Three lower bounds compared for a linear rotor in an axial field

(a) A linear rotor has H = L² + V with V = 4 cos²θ − 2 cos³θ, in units of its rotational constant. E₀ is its lowest energy with L_z = 1. Bound E₀ by a solvable potential, by a factorization and by Temple's inequality.
(b) As in (a), with V = 4 cos²θ − 6 cos³θ.

Bounds are rounded outwards (lower ones down, upper ones up), and energy variances are rounded up. Gaps, percentages and ratios of misses come from the rounded numbers as printed.

(a) Writing ψ = f(θ) sin θ e^(iϕ) turns H into −∇² + V on f, where ∇²f = f″ + 3f′ cot θ, with weight sin³θ, and V gains the constant 2. With c = cos θ ∈ [−1, 1] and the constant 2 included, V = −2c³ + 4c² + 2.

Without V, level n is n(n + 3). Since
  V − 2 = 4c² − 2c³ = c²(4 − 2c) ≥ 0
min–max gives E₀ ≥ 2.

For real W(θ), integrating ‖f′ + Wf‖² by parts gives H = A†A + U, with A = d/dθ + W and U = V + div W − W², where div W = W′ + 3W cot θ. As A†A ≥ 0, E₀ ≥ inf U, and a number lies under U if the difference can be written with no negative term. With W = (kc² + bc + a) sin θ, U = k²c⁶ + 2bkc⁵ + (2ak + b² − k²)c⁴ + (2ab − 2bk + 6k − 2)c³ + (a² − 2ak − b² + 5b + 4)c² + (−2ab + 4a − 2k)c − a² − b + 2, and inf U is largest near a = 0.110, b = −0.717 and k = 0.298. For W = (3c²/10 − 71c/100 + 11/100) sin θ,
  div W = 9c³/5 − 71c²/20 − 4c/25 + 71/100 and W² = −9c⁶/100 + 213c⁵/500 − 4801c⁴/10000 − 1349c³/5000 + 279c²/500 − 781c/5000 + 121/10000
  U = 9c⁶/100 − 213c⁵/500 + 4801c⁴/10000 + 349c³/5000 − 27c²/250 − 19c/5000 + 26979/10000
  U − 269/100 = (c + 1/3)²[(c − 2/5)²[(1 − c)(81/250 − 9c/100) + 373/4000] + (973/50000)(c − 1/7)² + 1179c²/100000] + (92/13125)(c − 1/4)² ≥ 0
so E₀ ≥ 269/100 = 2.69.

Let E₁ be the next level in this sector. Without V, level n is n(n + 3). Since
  V − 2 = 4c² − 2c³ = c²(4 − 2c) ≥ 0
min–max gives E₁ ≥ 4 + 2 = 6. If E₁ ≥ ρ, then (H − E₀)(H − ρ) ≥ 0, so a state of mean energy η < ρ and variance σ² gives Temple's bounds η − σ²/(ρ − η) ≤ E₀ ≤ η.

For f = 1 + c/6 − c²/3, (H − 3)f = 2c⁵/3 − 5c⁴/3 − 4c³/3 + c² + c/2 − 1/3. Averaging over the normalized measure, ⟨cⁿ⁺²⟩/⟨cⁿ⟩ = (n + 1)/(n + 5) and odd moments vanish, so ⟨c²⟩ = 1/5, ⟨c⁴⟩ = 3/35, ⟨c⁶⟩ = 1/21, ⟨c⁸⟩ = 1/33 and ⟨c¹⁰⟩ = 3/143. Then
  ‖f‖² = ⟨c⁴/9 − c³/9 − 23c²/36 + c/3 + 1⟩ = 1/105 − 23/180 + 1 = 1111/1260
  (f, (H − 3)f) = ⟨−2c⁷/9 + 2c⁶/3 + 5c⁵/6 − 20c⁴/9 − 4c³/3 + 43c²/36 + 4c/9 − 1/3⟩ = 2/63 − 4/21 + 43/180 − 1/3 = −319/1260
  ‖(H − 3)f‖² = ⟨4c¹⁰/9 − 20c⁹/9 + c⁸ + 52c⁷/9 − 8c⁶/9 − 43c⁵/9 + 7c⁴/9 + 17c³/9 − 5c²/12 − c/3 + 1/9⟩ = 4/429 + 1/33 − 8/189 + 1/15 − 1/12 + 1/9 = 49591/540540
so η = 3 + (−319/1260)/(1111/1260) = 274/101 and σ² = (49591/540540)/(1111/1260) − (29/101)² < 0.0217. Thus E₀ ≥ 274/101 − 0.0217/(6 − 274/101) > 2.7062.

So 2.7062 ≤ E₀ ≤ 2.7129, a gap of 0.25% of the height above the bottom of the well. Numerically (uncertified) E₀ ≈ 2.71115. On the same scale the lower bounds 2.0000, 2.6900 and 2.7062 miss it by 26%, 0.78% and 0.18%, and the upper by 0.065%. Here Temple's inequality comes 0.02115/0.00495 ≈ 4.3 times closer than the factorization.

(b) With c = cos θ ∈ [−1, 1] and the constant 2 included, V = −6c³ + 4c² + 2.

Without V, level n is n(n + 3). Since
  V = −6c³ + 4c² + 2 = (1 − c)[6(c + 1/6)² + 11/6] ≥ 0
min–max gives E₀ ≥ 0.

With W = (kc² + bc + a) sin θ, U = k²c⁶ + 2bkc⁵ + (2ak + b² − k²)c⁴ + (2ab − 2bk + 6k − 6)c³ + (a² − 2ak − b² + 5b + 4)c² + (−2ab + 4a − 2k)c − a² − b + 2, and inf U is largest near a = 0.348, b = −0.631 and k = 0.925. For W = (47c²/50 − 16c/25 + 7/20) sin θ,
  div W = 141c³/25 − 16c²/5 − 12c/25 + 16/25 and W² = −2209c⁶/2500 + 752c⁵/625 − 23c⁴/125 − 472c³/625 + 9451c²/10000 − 56c/125 + 49/400
  U = 2209c⁶/2500 − 752c⁵/625 + 23c⁴/125 + 247c³/625 − 1451c²/10000 − 4c/125 + 1007/400
  U − 5/2 = (c − 1/2)²[(2209/2500)(c² − 17c/94 − 1/4)² + (141/2500)(c + 129/376)² + 229/300800] + (39c/40000 + 59/32000) ≥ 0
so E₀ ≥ 5/2 = 2.5.

Without V, level n is n(n + 3). Since
  V = −6c³ + 4c² + 2 = (1 − c)[6(c + 1/6)² + 11/6] ≥ 0
min–max gives E₁ ≥ 4.

For f = 1 + 2c/5 − c²/5, (H − 3)f = 6c⁵/5 − 16c⁴/5 − 22c³/5 + 11c²/5 + 6c/5 − 3/5. Averaging over the normalized measure, ⟨cⁿ⁺²⟩/⟨cⁿ⟩ = (n + 1)/(n + 5) and odd moments vanish, so ⟨c²⟩ = 1/5, ⟨c⁴⟩ = 3/35, ⟨c⁶⟩ = 1/21, ⟨c⁸⟩ = 1/33 and ⟨c¹⁰⟩ = 3/143. Then
  ‖f‖² = ⟨c⁴/25 − 4c³/25 − 6c²/25 + 4c/5 + 1⟩ = 3/875 − 6/125 + 1 = 836/875
  (f, (H − 3)f) = ⟨−6c⁷/25 + 28c⁶/25 + 4c⁵/5 − 27c⁴/5 − 94c³/25 + 14c²/5 + 24c/25 − 3/5⟩ = 4/75 − 81/175 + 14/25 − 3/5 = −236/525
  ‖(H − 3)f‖² = ⟨36c¹⁰/25 − 192c⁹/25 − 8c⁸/25 + 836c⁷/25 + 204c⁶/25 − 712c⁵/25 − 47c⁴/25 + 264c³/25 − 6c²/5 − 36c/25 + 9/25⟩ = 108/3575 − 8/825 + 68/175 − 141/875 − 6/25 + 9/25 = 12556/34125
so η = 3 + (−236/525)/(836/875) = 1586/627 and σ² = (12556/34125)/(836/875) − (295/627)² < 0.164. Thus E₀ ≥ 1586/627 − 0.164/(4 − 1586/627) > 2.4179.

So 2.5000 ≤ E₀ ≤ 2.5296, a gap of 0.65% of the height above the bottom of the well (4.52). Numerically (uncertified) E₀ ≈ 2.51983. On the same scale the lower bounds 0.0000, 2.5000 and 2.4179 miss it by 56%, 0.44% and 2.3%, and the upper by 0.22%. Here the factorization comes 0.10193/0.01983 ≈ 5.1 times closer than Temple's inequality.